Forces and potentials from energy bounds for ¹Σg⁺, ³Σu⁺ and ¹Σu⁺ in N₂¹²⁺ at R = 0.8 bohr

Two electrons move in the continuum around fixed nuclei: N(1) and N(2) are a distance R apart, where R = 0.8. In atomic units Ĥ = h₁ + h₂ + 1/r₁₂, with h = −∇²/2 − 7/r_N(1) − 7/r_N(2). Energies omit the nuclear repulsion, 49/0.8 = 61.25. The point group is D∞h, of whose rotations about the z axis only multiples of 45° are used to sort the states. In each of the sectors ¹Σg⁺ (totally symmetric), ³Σu⁺ (transforming like z) and ¹Σu⁺, the levels are E₀ ≤ E₁ ≤ …, with each multiplet counted once. What does an enclosure of E₀ prove about the exact state?

Bounds are rounded outwards (lower ones and ρ down, upper ones up), and the factor 2λ + 2c − s is rounded up. Relative widths come from the printed numbers.

Certified lower bounds on the levels of h include −34.039 (1σg), −32.598 (1σu), −15.262 (2σg) and −11.310 (2σu). Their sums bound the levels of Ĥ, as the repulsion is positive. Bazley's projection, 1/r₁₂ ≥ (Q r₁₂ Q)⁻¹ with Q spanned by the pairs of 19 orbitals, restores part of it:

sector | some low configurations without repulsion | Bazley's E₀ ≥ | Bazley's E₁ ≥
¹Σg⁺ | (1σg)² −68.078, (1σu)² −65.196, 1σg 2σg −49.301 | −66.013 | −62.188
³Σu⁺ | 1σg 1σu −66.637, 1σu 2σg −47.860, 1σg 2σu −45.349 | −65.342 | −46.203
¹Σu⁺ | 1σg 1σu −66.637, 1σu 2σg −47.860, 1σg 2σu −45.349 | −62.885 | −45.885

A normalized ψ of K correlated Gaussians has λ = ⟨Ĥ⟩ and r = (Ĥ − λ)ψ. Even with half its kinetic energy, h is certified to stay above −65. So with T the electrons' kinetic energy and any s > 0, Ĥ + c ≥ (T + s)/2 for c = 130 + s/2. Given ρ ≤ E₁ and μ ≥ ⟨r|(Ĥ + c)⁻¹|r⟩, the weighted Temple inequality bounds λ − E₀ by ε = μ(ρ + c)/(ρ − λ). Where Bazley's bound on E₀ is closer, ε is the distance to that. The part χ of ψ orthogonal to the exact state lies above ρ and has ⟨χ|Ĥ − E₀|χ⟩ ≤ ε, so ‖χ‖² ≤ b = ε/(ρ − λ) and ⟨χ|T|χ⟩ ≤ τ = 2ε + (2λ + 2c − s)b. By hydrogen's inequality ⟨χ|1/r|χ⟩ ≤ ‖χ‖‖∇χ‖, its 1/r₁₂ is at most √(bτ), and its Σ1/r over both electrons twice that. For an operator A ≥ 0, √⟨A⟩ obeys the triangle inequality, so the exact mean lies between the two values (√⟨ψ|A|ψ⟩ ± √⟨χ|A|χ⟩)², once the larger is divided by 1 − b. Each step is rounded outwards, with μ covering the rounding of λ, and each ± has one more unit in its last digit for the rounding of the root before it.

¹Σg⁺ has ρ = −62.19, s = 20 and c = 140. Some smaller bases give:

K | λ | μ | ε | b | τ | √(T in ψ) ± √τ | exact T
16 | −65.926 | 0.0395 | 0.087 | 0.0233 | 3.16 | 6.72 ± 1.79 | [24, 75]
32 | −65.9396 | 0.00298 | 0.0619 | 0.0166 | 2.26 | 6.72 ± 1.52 | [27, 70]
64 | −65.94069 | 0.000166 | 0.00345 | 0.000920 | 0.125 | 6.723 ± 0.355 | [40.5, 50.2]

At K = 128 (18 s), λ = −65.940748 and μ = 1.29×10⁻⁵. Rounding up, ε = 0.000268, b = 0.000268/3.750748 = 7.15×10⁻⁵, τ = 2·0.000268 + 128.12·7.15×10⁻⁵ = 0.00970 and √(bτ) = 0.000833.

A | mean in ψ | its root ± √(bound in χ) | exact mean | relative width
T | 45.19886 | 6.7230 ± 0.0986 | [43.8, 46.6] | 6.2%
1/r₁₂ | 1.70142 | 1.3044 ± 0.0290 | [1.62, 1.78] | 9.4%
Σ1/r_N(1) | 8.06007 | 2.8390 ± 0.0410 | [7.82, 8.30] | 6.0%

³Σu⁺ has ρ = −46.21, s = 50 and c = 155. Some smaller bases give:

K | λ | μ | ε | b | τ | √(T in ψ) ± √τ | exact T
16 | −65.3255 | 0.00701 | 0.0165 | 0.000864 | 0.145 | 7.020 ± 0.382 | [44, 55]
32 | −65.32818 | 0.000637 | 0.00363 | 0.000190 | 0.0319 | 7.020 ± 0.180 | [46.7, 51.9]
64 | −65.328420 | 2.54×10⁻⁵ | 0.000145 | 7.59×10⁻⁶ | 0.00128 | 7.0199 ± 0.0359 | [48.7, 49.8]

At K = 128 (19 s), λ = −65.3284288 and μ = 2.99×10⁻⁶. Rounding up, ε = 0.0000171, b = 0.0000171/19.1184288 = 8.95×10⁻⁷, τ = 2·0.0000171 + 129.35·8.95×10⁻⁷ = 0.000150 and √(bτ) = 1.16×10⁻⁵.

A | mean in ψ | its root ± √(bound in χ) | exact mean | relative width
T | 49.27841 | 7.0199 ± 0.0124 | [49.10, 49.46] | 0.73%
1/r₁₂ | 1.296266 | 1.13854 ± 0.00342 | [1.288, 1.305] | 1.3%
Σ1/r_N(1) | 8.278793 | 2.87729 ± 0.00483 | [8.251, 8.307] | 0.68%

¹Σu⁺ has ρ = −45.89, s = 50 and c = 155. Some smaller bases give:

K | λ | μ | ε | b | τ | √(T in ψ) ± √τ | exact T
16 | −62.4131 | 0.0136 | 0.0899 | 0.00545 | 0.917 | 6.721 ± 0.959 | [33, 60]
32 | −62.41885 | 0.00139 | 0.00918 | 0.000556 | 0.0936 | 6.721 ± 0.307 | [41.1, 49.5]
64 | −62.419374 | 8.37×10⁻⁵ | 0.000553 | 3.35×10⁻⁵ | 0.00564 | 6.7209 ± 0.0752 | [44.1, 46.2]

At K = 128 (18 s), λ = −62.4194051 and μ = 6.61×10⁻⁶. Rounding up, ε = 0.0000437, b = 0.0000437/16.5294051 = 2.65×10⁻⁶, τ = 2·0.0000437 + 135.17·2.65×10⁻⁶ = 0.000446 and √(bτ) = 3.44×10⁻⁵.

A | mean in ψ | its root ± √(bound in χ) | exact mean | relative width
T | 45.16987 | 6.7209 ± 0.0213 | [44.88, 45.46] | 1.3%
1/r₁₂ | 4.057472 | 2.01432 ± 0.00588 | [4.033, 4.082] | 1.2%
Σ1/r_N(1) | 7.974768 | 2.82396 ± 0.00831 | [7.927, 8.022] | 1.2%

The total energy E is E₀ ∈ [λ − ε, λ] plus the centres' own 61.25. The virial theorem gives the force on a uniform stretch, −R dE/dR = E + ⟨T⟩:

state | E | E + ⟨T⟩ | dE/dR | the frame tends to
¹Σg⁺ | [−4.6911, −4.6907] | [39.1089, 41.9093] | [−52.4, −48.8] | expand
³Σu⁺ | [−4.0785, −4.0784] | [45.0215, 45.3816] | [−56.73, −56.27] | expand
¹Σu⁺ | [−1.1695, −1.1694] | [43.7105, 44.2906] | [−55.37, −54.63] | expand

The exact means are ordered (with chains of overlapping ones in braces) as follows.
T: {¹Σg⁺, ¹Σu⁺} < ³Σu⁺
1/r₁₂: ³Σu⁺ < ¹Σg⁺ < ¹Σu⁺
Σ1/r_N(1): {¹Σg⁺, ¹Σu⁺, ³Σu⁺}, where ¹Σu⁺ lies below ³Σu⁺